Checking a proposed bound for the cluster model in a field on an open chain of four sites

Each site has a spin ½ with Pauli matrices X, Y, Z, and a string is a product of these. A bound on the lowest eigenvalue E₀ is claimed by adding the numbered lines. Is the proof sound, and is the claim true?
  (a) H = −4X₁Z₂ − 3Z₁X₂Z₃ − 4Z₂X₃Z₄ − 3Z₃X₄ − Y₁ − 2Y₂ − Y₃ − 3Y₄
    (1) −Y₁ − 3Z₁X₂Z₃ ≥ −√10, as these anticommute
    (2) −4X₁Z₂ − 2Y₂ ≥ −2√5, as these anticommute
    (3) −Y₃ ≥ −1
    (4) −3Z₃X₄ − 4Z₂X₃Z₄ − 3Y₄ ≥ −√34, as these anticommute
    Claim: E₀ ≥ −1 − 2√5 − √10 − √34
  (b) H = −2X₁Z₂ − 2Z₁X₂Z₃ − 2Z₂X₃Z₄ − 2Z₃X₄ − Y₁ − Y₂ − Y₃ − Y₄
    (1) −Y₁ − 2X₁Z₂ ≥ −2, as when one string is ±1 the rest have mean 0
    (2) −Y₂ − 2Z₁X₂Z₃ ≥ −2, as when one string is ±1 the rest have mean 0
    (3) −Y₃ − 2Z₃X₄ ≥ −√5, as these anticommute
    (4) −2Z₂X₃Z₄ − Y₄ ≥ −2, as when one string is ±1 the rest have mean 0
    Claim: E₀ ≥ −6 − √5
  (c) H = −3X₁Z₂ − Z₁X₂Z₃ − Z₂X₃Z₄ − 3Z₃X₄ − 2Y₁ − Y₂ − Y₃ − 2Y₄
    (1) −2Y₁ − 3X₁Z₂ ≥ −√13, as these anticommute
    (2) −Y₂ − Z₁X₂Z₃ ≥ −1, as when one string is ±1 the rest have mean 0
    (3) −Y₃ − Z₂X₃Z₄ ≥ −1, as when one string is ±1 the rest have mean 0
    (4) −3Z₃X₄ − 2Y₄ ≥ −3, as when one string is ±1 the rest have mean 0
    Claim: E₀ ≥ −5 − √13

Proved bounds are rounded outwards (lower ones down, upper ones up). Percentages come from the rounded numbers as printed.

(a) Line by line:
(1) (−Y₁ − 3Z₁X₂Z₃)² = 10, so the minimum is −√10.
(2) (−4X₁Z₂ − 2Y₂)² = 20, so the minimum is −2√5.
(3) (−Y₃)² = 1, so the minimum is −1.
(4) Z₃X₄ and Z₂X₃Z₄ commute, and leave the cross term 2(−3Z₃X₄)(−4Z₂X₃Z₄) = 24Z₂Y₃Y₄. The square is 34 + 24Z₂Y₃Y₄, so the minimum is −√58, not −√34.
The left sides add up to H. With line (4) corrected, the argument proves only E₀ ≥ −√10 − 2√5 − 1 − √58 = −1 − 2√5 − √10 − √58 ≥ −16.2502, against the claimed −1 − 2√5 − √10 − √34 ≈ −14.4654.

For an upper bound, start from the state with X₁Z₂ = Z₁X₂Z₃ = Z₃X₄ = Z₂X₃Z₄ = 1. With c = cos θ and s = sin θ, U = exp(iθG/2) has U†PU = cP + i·sPG if P anticommutes with G. Apply U in turn for
  G = Z₃Z₄, c₁ = 12/13, s₁ = −5/13
  G = X₁X₂, c₂ = 40/41, s₂ = 9/41
Only products of the fixed strings have nonzero means in the starting state, so ⟨X₁Z₂⟩ = ⟨Z₁X₂Z₃⟩ = c₂ = 40/41, ⟨Z₂X₃Z₄⟩ = c₁c₂ = 480/533, ⟨Z₃X₄⟩ = c₁ = 12/13, ⟨Y₁⟩ = ⟨Y₃⟩ = 0, ⟨Y₂⟩ = s₂ = 9/41, ⟨Y₄⟩ = −s₁ = 5/13. This gives ⟨H⟩ = −4·(40/41) − 3·(40/41) − 4·(480/533) − 3·(12/13) − 2·(9/41) − 3·(5/13) = −7885/533 ≤ −14.7936. That is below the claimed bound, so the claim is false.

Hence −16.2502 ≤ E₀ ≤ −14.7936, a gap of 9.8% of the trial energy's depth below the spectrum's mean (at 0). Numerically (uncertified) E₀ ≈ −14.9544, so the lower bound has 89% of the slack.

(b) Line by line:
(1) (−Y₁ − 2X₁Z₂)² = 5, so the minimum is −√5, not −2. It is reached where no one string is ±1.
(2) (−Y₂ − 2Z₁X₂Z₃)² = 5, so the minimum is −√5, not −2. It is reached where no one string is ±1.
(3) (−Y₃ − 2Z₃X₄)² = 5, so the minimum is −√5.
(4) (−2Z₂X₃Z₄ − Y₄)² = 5, so the minimum is −√5, not −2. It is reached where no one string is ±1.
The left sides add up to H. With lines (1), (2) and (4) corrected, the argument proves only E₀ ≥ −√5 − √5 − √5 − √5 = −4√5 ≥ −8.9443, against the claimed −6 − √5 ≈ −8.2361.

For an upper bound, start from the state with X₁Z₂ = Z₁X₂Z₃ = Z₃X₄ = Z₂X₃Z₄ = 1. Apply U in turn for
  G = Z₁Z₂, c₁ = 24/25, s₁ = −7/25
  G = Z₃Z₄, c₂ = 24/25, s₂ = −7/25
Then ⟨X₁Z₂⟩ = ⟨Z₁X₂Z₃⟩ = c₁ = 24/25, ⟨Z₂X₃Z₄⟩ = ⟨Z₃X₄⟩ = c₂ = 24/25, ⟨Y₁⟩ = −s₁ = 7/25, ⟨Y₂⟩ = ⟨Y₃⟩ = 0, ⟨Y₄⟩ = −s₂ = 7/25. This gives ⟨H⟩ = −2·(24/25) − 2·(24/25) − 2·(24/25) − 2·(24/25) − 7/25 − 7/25 = −8.24. That is below the claimed bound, so the claim is false.

Hence −8.9443 ≤ E₀ ≤ −8.24, a gap of 8.5% of the trial energy's depth below the spectrum's mean (at 0). Numerically E₀ ≈ −8.4373, so the lower bound has 72% of the slack.

(c) Line by line:
(1) (−2Y₁ − 3X₁Z₂)² = 13, so the minimum is −√13.
(2) (−Y₂ − Z₁X₂Z₃)² = 2, so the minimum is −√2, not −1. It is reached where no one string is ±1.
(3) (−Y₃ − Z₂X₃Z₄)² = 2, so the minimum is −√2, not −1. It is reached where no one string is ±1.
(4) (−3Z₃X₄ − 2Y₄)² = 13, so the minimum is −√13, not −3. It is reached where no one string is ±1.
The left sides add up to H. With lines (2), (3) and (4) corrected, the argument proves only E₀ ≥ −√13 − √2 − √2 − √13 = −2√2 − 2√13 ≥ −10.0396, against the claimed −5 − √13 ≈ −8.6056.

For an upper bound, take these blocks side by side (unnormalized, with Z = 1 on ↑):
  5|↑↑⟩ + (2 + 2i)|↑↓⟩ + (4 + 3i)|↓↑⟩ − 3|↓↓⟩ on sites 1 and 2, with ⟨Y₁⟩ = 42/67, ⟨Y₂⟩ = 38/67, ⟨Z₂⟩ = 33/67, ⟨X₁Z₂⟩ = 52/67, ⟨Z₁X₂⟩ = 44/67
  5|↑↑⟩ + (4 + 3i)|↑↓⟩ + (2 + 2i)|↓↑⟩ − 3|↓↓⟩ on sites 3 and 4, with ⟨Y₃⟩ = 38/67, ⟨Z₃⟩ = 33/67, ⟨Y₄⟩ = 42/67, ⟨X₃Z₄⟩ = 44/67, ⟨Z₃X₄⟩ = 52/67
A term's mean is the product of its parts' means in the blocks. This gives ⟨H⟩ = −3·(52/67) − (44/67)·(33/67) − (33/67)·(44/67) − 3·(52/67) − 2·(42/67) − 38/67 − 38/67 − 2·(42/67) ≤ −8.9454. That is below the claimed bound, so the claim is false.

Hence −10.0396 ≤ E₀ ≤ −8.9454, a gap of 12% of the trial energy's depth below the spectrum's mean (at 0). Numerically E₀ ≈ −9.3332, so the lower bound has 65% of the slack.